A Delsarte–Yudin test of the axes through the tensor product of simplices with 3, 4 and 4 vertices as a ground state of exp(−4r²) on ℝP¹⁷

N = 48 undirected axes in ℝ¹⁸ act as classical particles. Two at an angle θ have the distance r = sin θ. The energy E sums exp(−4r²) over all 1128 pairs, and E₀ is its minimum. The candidate is the axes through the tensor products of unit vectors to the vertices of regular simplices of 3, 4 and 4 points.

Bounds are rounded outwards (lower ones down, upper ones up). Unlike other decimals, differences from a bound (also as percentages) use its printed value.

Inner products multiply. Changing a factor contributes −1/2, −1/3 and −1/3 respectively, in 2, 3 and 3 ways. For axes these inner products are squared.

With t = cos²θ, a pair has f(t) = exp(4t − 4). The zonal polynomials of ℝP¹⁷ are P₁ = (18t − 1)/17, P₂ = (440t² − 120t + 3)/323, P₃ = (4576t³ − 2640t² + 330t − 5)/2261, … Decimals are calculated from unrounded values, and then rounded.
t | partners n | f | P₁ | P₂ | P₃
1/324 | 18 | 0.018543 | −1/18 | 107/13122 | −6592/3720087
1/81 | 9 | 0.019243 | −7/153 | 10403/2119203 | −0.00058368
1/36 | 12 | 0.020468 | −1/34 | 1/52326 | 232/235467
1/9 | 6 | 0.028566 | 1/17 | −397/26163 | 3901/1648269
1/4 | 2 | 0.049787 | 7/34 | 1/646 | −16/2261
So E/N = ½ Σ n f = 0.51177. The candidate's structure factors S_k = 1 + Σ n P_k are S₁ = 0, S₂ = 28864/26163, S₃ = 0.97472, so it's a 1-design. Any configuration's S_k are sums of squares, and for h = Σ c_k P_k,
2E/N = 48c₀ − h(1) + Σ n (f − h) + Σ_(k≥1) c_k S_k.
A bound needs h ≤ f and c₁, c₂, … ≥ 0.

With S₁ = 0 the 47 partners have the mean t = 5/141, so Jensen's inequality suggests a tangent nearby. At t = 1/28, f = 0.021128 and f′ = 0.084513, so the tangent is h = 0.022805 + 0.079818 P₁. The slack f − h = (t − 1/28)² f⁽²⁾(ξ)/2 is nonnegative, like every derivative of f. Hence E₀/N ≥ (48c₀ − h(1))/2 ≈ (48 × 0.022805 − 0.10262)/2, and
0.4960 ≤ E₀/N ≤ 0.5118.

These bounds differ by 0.0158, which is 29% of the 0.0552 saved over random positions. Of the slack, 9.8% comes from t = 1/324, 2.6% from t = 1/81, 0.4% from t = 1/36, 20.3% from t = 1/9 and 66.9% from t = 1/4. The candidate is not a ground state: numerical descent reaches a verified E/N ≤ 0.4967, which is below the candidate's E/N by 0.0151, or 96% of the gap. So 0.4960 ≤ E₀/N ≤ 0.4967.